Necessary and sufficient conditions for the tail 1/r³ with interior 1/r to bind

In the continuum in three dimensions, H = −∇² − g v(r) (ħ = 1, mass ½), with v(r) = 1/r for r < 1 and v(r) = 1/r³ beyond. For angular momenta ℓ = 0, 1, 4, 5, 6, 7 and 8, bound the coupling at which the first bound state appears.

Bounds and their coefficients are rounded outwards (lower bounds down, sufficient couplings up). The table of lower bounds and the errors come from the printed numbers.

With t = ln r and λ = ℓ + ½, a sector binds exactly when some w(t), which stands for √r times the radial function, has ∫(w′² + λ²w²) dt < g∫q w² dt, where q = r²v. Hölder's inequality and the sharp Sobolev inequality on the line then require g^p I(p) ≥ C(2λ)^(2p−1), with I(p) = ∫q^p dt and C = p^p Γ(p)²/((p − 1)^(p−1) Γ(2p)) (Glaser–Martin–Grosse–Thirring). p = 1 is Bargmann's condition.

I(1) = ∫₀¹ 1 dr + ∫₁^∞ dr/r² = 1 + 1 = 2, so g ≥ λ
I(5/4) ≈ 1.60000, so g ≥ 1.7703λ^(6/5)
I(3/2) ≈ 1.33333, so g ≥ 2.1080λ^(4/3)
I(2) = ∫₀¹ r dr + ∫₁^∞ dr/r³ = 1/2 + 1/2 = 1, so g ≥ 2.3094λ^(3/2)
I(3) = ∫₀¹ r² dr + ∫₁^∞ dr/r⁴ = 1/3 + 1/3 = 2/3 ≈ 0.666667, so g ≥ 2.2104λ^(5/3)
I(4) = ∫₀¹ r³ dr + ∫₁^∞ dr/r⁵ = 1/4 + 1/4 = 1/2 = 0.5, so g ≥ 2.0405λ^(7/4)
I(6) = ∫₀¹ r⁵ dr + ∫₁^∞ dr/r⁷ = 1/6 + 1/6 = 1/3 ≈ 0.333333, so g ≥ 1.7917λ^(11/6)
p → ∞ is Hardy's bound. q peaks at r = 1, and q ≤ 1 gives g ≥ λ².

The resulting lower bounds on g are:
ℓ | p = 1 | 5/4 | 3/2 | 2 | 3 | 4 | 6 | ∞
0 | 0.500 | 0.770 | 0.836 | 0.816 | 0.696 | 0.606 | 0.502 | 0.250
1 | 1.50 | 2.87 | 3.61 | 4.24 | 4.344 | 4.14 | 3.76 | 2.25
4 | 4.50 | 10.7 | 15.6 | 22.0 | 27.1 | 28.36 | 28.23 | 20.2
5 | 5.50 | 13.6 | 20.4 | 29.7 | 37.8 | 40.30 | 40.79 | 30.2
6 | 6.50 | 16.7 | 25.5 | 38.2 | 50.0 | 53.9 | 55.41 | 42.2
7 | 7.50 | 19.8 | 30.9 | 47.4 | 63.5 | 69.3 | 72.03 | 56.2
8 | 8.50 | 23.0 | 36.5 | 57.2 | 78.2 | 86.3 | 90.61 | 72.2

As v never rises, the s wave also needs √g ∫√v dr ≥ π/2 (Calogero–Cohn), and ∫√v dr ≈ 4.00000 gives g ≥ 0.154.

Any trial w gives a sufficient coupling, the left side's integral over the right's. Calogero's has a kink at r = R, and the Sobolev optimizers are smooth.
ℓ = 0: √min(r/R, R/r) with R = 1 gives 1/1.0000, or 1.001. √sech(ln r) gives (3π/8)/1.38629, or 0.8499.
ℓ = 1: min(r/R, R/r)^(3/2) with R = 1 gives 3/0.50000, or 6.01. sech²(3 ln(r)/4) gives (24/5)/1.08069, or 4.442.
ℓ = 4: min(r/R, R/r)^(9/2) with R = 1 gives 9/0.20000, or 45.1. sech³(3 ln(r)/2) gives (576/35)/0.572210, or 28.761.
ℓ = 5: min(r/R, R/r)^(11/2) with R = 1 gives 11/0.16667, or 66.1. sech⁵(11 ln(r)/10) gives (512/21)/0.591016, or 41.26.
ℓ = 6: min(r/R, R/r)^(13/2) with R = 1 gives 13/0.142857, or 91.1. sech⁵(13 ln(r)/10) gives (6656/231)/0.516544, or 55.782.
ℓ = 7: min(r/R, R/r)^(15/2) with R = 1 gives 15/0.12500, or 120.1. sech⁵(3 ln(r)/2) gives (2560/77)/0.458625, or 72.493.
ℓ = 8: min(r/R, R/r)^(17/2) with R = 1 gives 17/0.11111, or 153.1. sech⁵(17 ln(r)/10) gives (8704/231)/0.412323, or 91.39.

A validated node count gives the true thresholds, and relative errors are measured from the middle of its interval. The table has them for the better upper bound and for the best finite p above. Its last columns share out the latter's loss, unless that is negligible, between the two inequalities, in the true state (uncertified).
ℓ | between | upper bound's error | p | its error | Hölder's share | Sobolev's
0 | 0.84748 and 0.84749 | 0.28% | 3/2 | 1.4% | 83% | 17%
1 | 4.4124 and 4.4125 | 0.67% | 3 | 1.6% | 74% | 26%
4 | 28.6837 and 28.6838 | 0.27% | 4 | 1.1% | 80% | 20%
5 | 41.129 and 41.130 | 0.32% | 6 | 0.83% | 77% | 23%
6 | 55.7140 and 55.7141 | 0.12% | 6 | 0.55% | 83% | 17%
7 | 72.4228 and 72.4229 | 0.097% | 6 | 0.54% | 84% | 16%
8 | 91.245 and 91.246 | 0.16% | 6 | 0.70% | 81% | 19%

Where the rounded working above lands on a short decimal, the bound is taken one unit further out, to allow for the digits not shown.